Sturmian bounds for Li₂He₂H₅¹⁴⁺ as a piece of the square lattice

Nuclei 1–9, of charges 2, 1, 1, 3, 1, 1, 1, 3, 2, are fixed in the xy plane at (0,1), (1,0), (1,1), (1,2), (2,2), (3,0), (3,1), (3,2) and (4,1), in units of 0.5. An electron in ℝ³, at distances r₁, …, r₉ from them, has H = −½Δ − 2/r₁ − 1/r₂ − 1/r₃ − 3/r₄ − 1/r₅ − 1/r₆ − 1/r₇ − 3/r₈ − 2/r₉ in atomic units. We enclose its ground energy E.

Bounds are rounded outwards (lower ones down, upper ones up), and the ratios Mv/v up for E's lower bound and down for its upper one. Gaps and percentages of −E come from the printed bounds.

The point group C₂v makes the sites within {1,9}, {2,6}, {3,7} and {4,8} equivalent. The table gives the distances Rᵢⱼ, the potential of the other charges Zⱼ, and ⟨H⟩ (rounded up) in each nucleus's own 1s orbital. Distances, overlaps and matrices are shown rounded, but used unrounded.
site | to 1,9 | to 2,6 | to 3,7 | to 4,8 | to 5 | Σ Zⱼ/Rᵢⱼ | 1s energy
1 | 2 | 0.707, 1.58 | 0.5, 1.5 | 0.707, 1.58 | 1.12 | 12.7 | −13.3
2 | 0.707, 1.58 | 1 | 0.5, 1.12 | 1, 1.41 | 1.12 | 14.0 | −10.2
3 | 0.5, 1.5 | 0.5, 1.12 | 1 | 0.5, 1.12 | 0.707 | 19.3 | −11.3
4 | 0.707, 1.58 | 1, 1.41 | 0.5, 1.12 | 1 | 0.5 | 13.7 | −17.5
5 | 1.12 (×2) | 1.12 (×2) | 0.707 (×2) | 0.5 (×2) | – | 20.2 | −11.6
Site 4 gives E ≤ −17.5, and merging all 15 units of charge gives E ≥ −112.5.

In the inner product of −½Δ + k²/2, k/rᵢ = Σₙ Pᵢₙ/n, where Pᵢₙ projects on the n² Sturmians of shell n about site i (hydrogen orbitals, all with exponent k). So H ≥ −k²/2 exactly when K = Σ ZᵢPᵢₙ/n is at most k (Birman–Schwinger). Past shell N, replacing 1/n by 1/(N+1) raises K and gives a lower bound on E, while replacing it by 0 gives an upper bound. As Σₙ Pᵢₙ = 1, either leaves a finite matrix.

For N = 1, K ≤ 7.5 + ½Σ ZᵢPᵢ₁, and that sum's nonzero eigenvalues are those of Mᵢⱼ = S(Rᵢⱼ)Zⱼ, with the overlap S(R) = (1+kR)e^(−kR). For a positive v, the top one lies between the least and greatest (Mv)ᵢ/vᵢ (Collatz–Wielandt). At k = 9.1, S(0.5) = 0.059, S(0.707) = 0.012, S(1) = 0.0011 and the rest are under 0.0005. Here are M, with its columns summed over equivalent sites, and a v:
M | 1,9 | 2,6 | 3,7 | 4,8 | 5 | v | Mv/v
1 | 2.000 | 0.012 | 0.059 | 0.036 | <0.001 | 1 | 2.107
2 | 0.024 | 1.001 | 0.059 | 0.003 | <0.001 | 1 | 1.089
3 | 0.117 | 0.059 | 1.001 | 0.177 | 0.012 | 1 | 1.367
4 | 0.024 | 0.001 | 0.059 | 3.003 | 0.059 | 1 | 3.147
5 | 0.002 | 0.001 | 0.024 | 0.352 | 1 | 1 | 1.379
So K ≤ 7.5 + 3.147/2 ≤ 9.1, and E ≥ −41.405.
For the upper bound, K ≥ Σ ZᵢPᵢ₁. At k = 4.1, S(0.5) = 0.393, S(0.707) = 0.215, S(1) = 0.085, S(1.12) = 0.057, S(1.41) = 0.021, S(1.5) = 0.015, S(1.58) = 0.011 and S(2) = 0.0025. Here are M, with its columns summed over equivalent sites, and a v:
M | 1,9 | 2,6 | 3,7 | 4,8 | 5 | v | Mv/v
1 | 2.005 | 0.226 | 0.408 | 0.679 | 0.057 | 7 | 4.113
2 | 0.452 | 1.085 | 0.450 | 0.315 | 0.057 | 4 | 4.162
3 | 0.816 | 0.450 | 1.085 | 1.349 | 0.215 | 9 | 4.303
4 | 0.452 | 0.105 | 0.450 | 3.254 | 0.393 | 14 | 4.135
5 | 0.228 | 0.114 | 0.429 | 2.356 | 1 | 12 | 4.241
So K reaches 4.113 ≥ 4.1, and E ≤ −8.405.

More shells, with k tuned, give these bounds in interval arithmetic. Only functions invariant under C₂v are needed, as the ground state is positive.
N | functions | tail 15/(N+1) | lower | upper | gap/(−E) | time
1 | 5 | 15/2 | −40.6 | −8.5 | 166% | 70 ms
2 | 19 | 5 | −25.6 | −12.3 | 69% | 70 ms
3 | 47 | 15/4 | −21.4 | −15.4 | 31% | 60 ms
4 | 93 | 3 | −20.1 | −17.4 | 14% | 70 ms
6 | 258 | 15/7 | −19.50 | −18.93 | 3.0% | 0.2 s
8 | 550 | 5/3 | −19.41 | −19.21 | 1.0% | 0.6 s
12 | 1659 | 15/13 | −19.361 | −19.308 | 0.27% | 6.8 s
From N = 8 to 12 the gap falls like N^−3.3. The upper bound passes site 4's −17.5 by N = 6. An uncertified Ritz calculation in 459 Gaussians gives −19.341.

A cut only misprices the weight beyond it. Here, uncertified, are the N = 12 trial state's weights ⟨Pᵢₙ⟩ in percent, the Gaussians' ⟨1/rᵢ⟩ = −∂E/∂Zᵢ, and the same derivative of the N = 2 lower bound.
site | n=1 | 2 | 3 | 4 | 5 | 6 | n>6 | ⟨1/rᵢ⟩ | at N=2
1 | 2.6 | 10.0 | 21.0 | 22.9 | 16.3 | 11.7 | 15.5 | 1.06 | 2.22
2 | 1.1 | 6.9 | 20.2 | 29.6 | 22.5 | 9.5 | 10.2 | 1.00 | 2.14
3 | 12.8 | 27.6 | 26.5 | 16.0 | 9.9 | 3.3 | 3.9 | 1.64 | 2.40
4 | 28.2 | 25.0 | 19.0 | 14.5 | 8.0 | 2.5 | 2.8 | 2.08 | 4.19
5 | 28.5 | 38.6 | 25.6 | 4.3 | 1.5 | 0.5 | 1.0 | 2.25 | 2.66
So ⟨−½Δ⟩ ≈ −19.34 + 4×1.06 + 2×1.00 + 2×1.64 + 6×2.08 + 2.25 ≈ 4.9. Cutting only some sites from 8 shells to 2 drops the lower bound from −19.41 to −21.11 for {1,9} (8.8% of −E), −20.41 for {4,8} (5.2%), −20.24 for {2,6} (4.3%), −19.78 for {3,7} (1.9%) and −19.45 for {5} (0.21%).

Changing the charge of {2,6}, at N = 8:
charge | E
0.25 | [−17.93, −17.74]
0.5 | [−18.41, −18.22]
0.75 | [−18.91, −18.71]
1 | [−19.41, −19.21]
1.25 | [−19.91, −19.71]
1.5 | [−20.43, −20.23]
E is concave in it, with slope −2⟨1/r₂⟩. So the chords from 1 to 0.25 and 1.5 prove 0.85 ≤ ⟨1/r₂⟩ ≤ 1.22.